Bounds on the magnetization curve of the spin-1/2 Heisenberg antiferromagnet on the square-kagome lattice with centred squares, J = (1, 1/2, 3/4)

Spins 1/2 sit on the infinite square-kagome lattice with centred squares. Its 2D cell has seven sites (A1 to A4, B1, B2, C), and B1(0,−1) is B1 shifted by (0,−1) cells. Each cell's 16 bonds form three symmetry classes:
class 1, J₁ = 1: A1–B1, A1–B2, A2–B1(0,−1), A2–B2(1,0), A3–B1(0,−1), A3–B2, A4–B1, A4–B2(1,0) (making a connected net)
class 2, J₂ = 1/2: A1–A3, A1–A4, A2–A3, A2–A4 (making squares)
class 3, J₃ = 3/4: A1–C, A2–C, A3–C, A4–C (spokes, making four-arm stars)
H = Σ J Sᵢ·Sⱼ − h Σ Sᶻᵢ counts each bond once, with ħ = 1. Bound the ground-state energy per site e at every h ≥ 0, and the field h* at which all spins become polarized.

Decimal bounds and ranges are rounded outwards (lower ends down, upper ends up). Gaps and the trial energy's size come from the rounded bounds.

Let c₁, c₂, c₃ be the mean of ⟨S·S⟩ over each class, and m that of ⟨Sᶻ⟩, which by site letter is m = (4/7)m(A) + (2/7)m(B) + (1/7)m(C). Then e = (8/7)c₁ + (2/7)c₂ + (3/7)c₃ − hm. A piece with total spin T has Tᶻ ≤ T, so any rising line under its levels, plotted against T, is an operator inequality in Tᶻ. Averaged over the piece's symmetry copies, it holds for these means in any state. S₁, S₂, … are a piece's spins as listed, and a sum of spins shares its letter with its quantum number.

The bond A1–B1 has levels −3/4, 1/4 at T = 0, 1, so c₁ ≥ max[−3/4, m(A) + m(B) − 3/4].
The bond A1–A3 likewise gives c₂ ≥ max[−3/4, 2m(A) − 3/4].
The bond A1–C likewise gives c₃ ≥ max[−3/4, m(A) + m(C) − 3/4].
(a) On the triangle {A1, A3, B2}, T = S₁+S₂+S₃ gives S₁·S₂ + S₁·S₃ + S₂·S₃ = (1/2)T(T+1) − 9/8. Its lowest level for each T is −3/4, 3/4 at T = 1/2, 3/2, and Tᶻ averages to 2m(A) + m(B). So
  2c₁ + c₂ ≥ max[−3/4, 3m(A) + (3/2)m(B) − 3/2].
(b) On the square {A1, A3, B2, C} (opposite corners first), K = S₁+S₂, L = S₃+S₄ and T = K+L give K·L = (1/2)T(T+1) − (1/2)L(L+1) − (1/2)K(K+1). Its lowest level for each T is −2, −1, 1 at T = 0, 1, 2, and Tᶻ averages to 2m(A) + m(B) + m(C). So
  2c₁ + 2c₃ ≥ max[−2, 2m(A) + m(B) + m(C) − 2, 4m(A) + 2m(B) + 2m(C) − 3].
(c) On the bow tie {B1, A1, A4, A2(0,1), A3(0,1)}, K = S₂+S₃, L = S₄+S₅, M = K+L and T = S₁+M give 2S₁·M + S₄·S₅ + S₂·S₃ = T(T+1) − M(M+1) + (1/2)L(L+1) + (1/2)K(K+1) − 9/4. Its lowest level for each T is −5/2, −5/2, 5/2 at T = 1/2, 3/2, 5/2, and Tᶻ averages to 4m(A) + m(B). So
  8c₁ + 2c₂ ≥ max[−5/2, 20m(A) + 5m(B) − 10].
(d) On the four-arm star {C, A1, A2, A3, A4}, K = S₂+S₃+S₄+S₅ and T = S₁+K give S₁·K = (1/2)T(T+1) − (1/2)K(K+1) − 3/8. Its lowest level for each T is −1, −3/2, 1 at T = 1/2, 3/2, 5/2, and Tᶻ averages to 4m(A) + m(C). So
  4c₃ ≥ max[−3/2, 10m(A) + (5/2)m(C) − 21/4].

Minimizing e under these, with c₁ ≤ 1/4, c₂ ≤ 1/4, c₃ ≤ 1/4, |m(A)| ≤ 1/2, |m(B)| ≤ 1/2 and |m(C)| ≤ 1/2, gives a broken line:
h | optimal c₁, c₂, c₃ | optimal m(A), m(B), m(C) | e ≥
0 to 3/2 | −1/4, −1/4, −3/8 | 1/8, 1/4, 1/4 | −29/56 − (5/28)h
3/2 to 9/4 | −1/4, −1/4, −1/4 | 0, 1/2, 1/2 | −13/28 − (3/14)h
9/4 to 3 | −3/8, 1/4, −1/8 | 7/24, 1/12, 1/3 | −23/56 − (5/21)h
3 to 27/8 | −3/8, 1/4, 1/24 | 7/24, 1/12, 1/2 | −19/56 − (11/42)h
above 27/8 | 1/4, 1/4, 1/4 | 1/2, 1/2, 1/2 | 13/28 − (1/2)h
As e is concave in h, and its slope is at least −1/2, only the corners need proof, each by a positive combination of the inequalities:
  h = 0: e = (2/7)(4c₁ + c₂) + (3/7)c₃ ≥ −5/14 − 9/56 = −29/56
  h = 3/2: e = (1/14)(2c₁ + c₂) + (1/14)(4c₁ + 2c₂ − 6m(A) − 3m(B)) + (3/14)(2c₁ + 2c₃ − 2m(A) − m(B) − m(C)) + (1/14)(4c₁ + c₂) ≥ −3/56 − 3/14 − 3/7 − 5/56 = −11/14
  h = 9/4: e = (3/14)(c₁ − m(A) − m(B)) + (3/14)(c₃ − m(A) − m(C)) + (3/28)(4c₁ + 2c₂ − 6m(A) − 3m(B)) + (3/28)(2c₁ + 2c₃ − 2m(A) − m(B) − m(C)) + (1/14)(4c₁ + c₂) ≥ −9/56 − 9/56 − 9/28 − 3/14 − 5/56 = −53/56
  h = 3: e = (3/7)(c₁ − m(A) − m(B)) + (1/28)(−c₂) + (3/7)(c₃ − m(A) − m(C)) + (1/7)(4c₁ + 2c₂ − 6m(A) − 3m(B)) + (1/28)(4c₁ + c₂) ≥ −9/28 − 1/112 − 9/28 − 3/7 − 5/112 = −9/8
  h = 27/8: e = (3/56)(−m(C)) + (3/7)(c₁ − m(A) − m(B)) + (1/14)(−c₂) + (3/7)(c₃ − m(A) − m(C)) + (5/28)(4c₁ + 2c₂ − 6m(A) − 3m(B)) ≥ −3/112 − 9/28 − 1/56 − 9/28 − 15/28 = −137/112

Trial states give upper bounds. In the cone state the spins have azimuth 0° at A1, 0° at A2, 0° at A3, 0° at A4, 180° at B1, 180° at B2, 180° at C in every cell, and one polar angle θ. So e ≤ −(9/28) sin²θ + (13/28) cos²θ − (1/2)h cos θ, which is least at cos θ = (7/22)h, up to 1.
State 1 has B1, B2 and C down and the rest up: c₁ = −1/4, c₂ = 1/4, c₃ = −1/4 and m = 1/14, so e ≤ −9/28 − (1/14)h.
State 2 has all spins up: c₁ = 1/4, c₂ = 1/4, c₃ = 1/4 and m = 1/2, so e ≤ 13/28 − (1/2)h.

The pieces are added one at a time below. Gaps are relative to 0.321, the size of the trial energy at h = 0. The last column is what the inequalities allow once e is at most the trial energy, before that is rounded.
h | e ≥ from bonds | with (a) | with (b) | with (c) | with (d) | e ≤ | gap | m over its saturated value
0 | −1.393 | −0.822 | −0.715 | −0.679 | −0.518 | −0.321 (state 1) | 61% | ≤ 0.54
0.5 | −1.393 | −0.875 | −0.750 | −0.715 | −0.608 | −0.357 (state 1) | 78% | ≤ 0.61
1 | −1.393 | −0.929 | −0.786 | −0.750 | −0.697 | −0.400 (cone) | 93% | ≤ 0.70
1.5 | −1.393 | −0.983 | −0.822 | −0.786 | −0.786 | −0.500 (cone) | 89% | ≤ 0.78
2 | −1.393 | −1.036 | −0.929 | −0.893 | −0.893 | −0.639 (cone) | 79% | 0.12 to 0.85
2.5 | −1.393 | −1.090 | −1.036 | −1.006 | −1.006 | −0.818 (cone) | 59% | 0.24 to 0.93
3 | −1.393 | −1.143 | −1.143 | −1.125 | −1.125 | −1.037 (cone) | 27% | 0.34 to 1.00

Above h = 27/8 the lower bound equals the polarized state's energy, so h* ≤ 27/8. The cone is lower than that state up to h = 22/7. Small tilts εu, with u = −2, −2, −2, −2, 3, 3, 2 on A1, A2, A3, A4, B1, B2, C, do better. As Σ(uᵢ − uⱼ)² is 200, 0 and 64 by class, they change a cell's energy by ε²/2 times hΣSᵢuᵢ² − ΣJSᵢSⱼ(uᵢ − uⱼ)² = 19h − 62, which is negative for h < 62/19. So 3.263 ≤ h* ≤ 3.375.